Which solvable potential comes closest to a sum of inverse powers in five dimensions?

In the continuum in five dimensions, H = −∇² + V(r) (ħ = 1, mass ½), with V(r) = −1/√r − 6/r. With n radial nodes, bound the levels (n = 0, ℓ = 0), (n = 0, ℓ = 2), (n = 1, ℓ = 1) and (n = 2, ℓ = 0) by pointwise comparison with solvable potentials. Errors, in brackets, are relative to the binding energy.

Bounds are rounded outwards (lower ones down, upper ones up); bounds on U − W may have an extra margin. Errors and the gap come from the printed numbers.

Let U be V plus the centrifugal term. If U − W ≥ c everywhere, min–max puts each level above c plus W's level, and U − W ≤ c puts it below. Each c is proved in interval arithmetic, for rounded parameters. Only some of the forms tried are listed. On each side the last is the best, leaving aside any that barely improves on a simpler one. Errors are measured from the middle of the node count's interval.

For n = 0, ℓ = 0, U = −1/√r − 6/r + 2/r², and a validated node count gives −3.10843 < E < −3.10842.
- The Coulomb form, W = s(s − 1)/r² − b/r, has the level −b²/(2n + 2s)². With s = 2 and b = 6.55: W = 2/r² − 6.55/r and U − W ≥ −0.4546, tightest at r ≈ 1.2. Adding −(6.55/4)² ≈ −2.68141 gives E ≥ −3.137 (0.92%).
- From below, the search found no gain from moving s away from 2 in the Coulomb form.
- Kratzer, with s = 2.15 and b = 7.47: W = 2.4725/r² − 7.47/r and U − W ≤ 0.0001, tightest at r ≈ 0.97 and ∞. Adding −(7.47/4.3)² ≈ −3.0179 gives E ≤ −3.017 (2.9%).
- The trigonometric Rosen–Morse form, W = s(s − 1)α²/sin²(αr) − bα cot(αr), has the level −b²/(2n + 2s)² + α²(n + s)² inside a wall at π/α. With α = 0.15, s = 2.02 and b = 6.57: W = 0.046359/sin²(0.15r) − 0.9855 cot(0.15r) and U − W ≤ −0.55204, tightest at r ≈ 1.9. Adding 0.303² − (6.57/4.04)² ≈ −2.55284 gives E ≤ −3.1048 (0.12%).
The gap is 1.0%. This is how far the two best curves lie from U:
r | 0.47 | 0.85 | 1.4 | 2.2 | 3.2
probability inside r | 2% | 15% | 48% | 85% | 98%
Coulomb, below | 0.1662 | 0.0170 | 0.0023 | 0.0304 | 0.0675
trigonometric Rosen–Morse, above | 0.0059 | 0.0031 | 0.0016 | 0.0005 | 0.0111

For n = 0, ℓ = 2, U = −1/√r − 6/r + 12/r², and a validated node count gives −1.007498 < E < −1.007497.
- Coulomb, with s = 4 and b = 7.06: W = 12/r² − 7.06/r and U − W ≥ −0.23585, tightest at r ≈ 4.5. Adding −(7.06/8)² ≈ −0.77881 gives E ≥ −1.0147 (0.71%).
- Kratzer, with s = 4.54 and b = 9.02: W = 16.0716/r² − 9.02/r and U − W ≤ 0.0006, tightest at r ≈ 4.0. Adding −(9.02/9.08)² ≈ −0.9868 gives E ≤ −0.986 (2.1%).
- Trigonometric Rosen–Morse, with α = 0.052, s = 4.08 and b = 7.18: W = 0.0339795456/sin²(0.052r) − 0.37336 cot(0.052r) and U − W ≤ −0.277708, tightest at r ≈ 3.3. Adding 0.21216² − (7.18/8.16)² ≈ −0.729216 gives E ≤ −1.00692 (0.057%).

For n = 1, ℓ = 1, U = −1/√r − 6/r + 6/r², and a validated node count gives −0.99335 < E < −0.99334.
- Coulomb, with s = 3 and b = 7.06: W = 6/r² − 7.06/r and U − W ≥ −0.2359, tightest at r ≈ 4.5. Adding −(7.06/8)² ≈ −0.7788 gives E ≥ −1.015 (2.2%).
- Kratzer, with s = 3.5 and b = 8.65: W = 8.75/r² − 8.65/r and U − W ≤ 0.0008, tightest at r ≈ 3.1 and ∞. Adding −(8.65/9)² ≈ −0.9237 gives E ≤ −0.922 (7.2%).
- Trigonometric Rosen–Morse, with α = 0.059, s = 3.07 and b = 7.03: W = 0.0221214069/sin²(0.059r) − 0.41477 cot(0.059r) and U − W ≤ −0.3033, tightest at r ≈ 6.4. Adding 0.24013² − (7.03/8.14)² ≈ −0.68821 gives E ≤ −0.9915 (0.19%).

For n = 2, ℓ = 0, U = −1/√r − 6/r + 2/r², and a validated node count gives −0.98007 < E < −0.98006.
- Coulomb, with s = 2 and b = 7.07: W = 2/r² − 7.07/r and U − W ≥ −0.2337, tightest at r ≈ 4.6. Adding −(7.07/8)² ≈ −0.7810 gives E ≥ −1.015 (3.6%).
- Coulomb, with s = 2 and b = 6: W = 2/r² − 6/r and U − W ≤ 0, tightest at r = ∞. Adding −(6/8)² ≈ −0.5625 gives E ≤ −0.562 (43%).
- Kratzer, with s = 2.45 and b = 8.19: W = 3.5525/r² − 8.19/r and U − W ≤ 0.0008, tightest at r ≈ 2.1 and ∞. Adding −(8.19/8.9)² ≈ −0.8468 gives E ≤ −0.846 (14%).
- Trigonometric Rosen–Morse, with α = 0.067, s = 2.05 and b = 6.82: W = 0.0096625725/sin²(0.067r) − 0.45694 cot(0.067r) and U − W ≤ −0.33974, tightest at r ≈ 7.3. Adding 0.27135² − (6.82/8.1)² ≈ −0.63529 gives E ≤ −0.9750 (0.52%).

By these comparisons, the step from (n = 0, ℓ = 2) up to (n = 1, ℓ = 1) is between −0.009 and 0.024, which leaves their order open.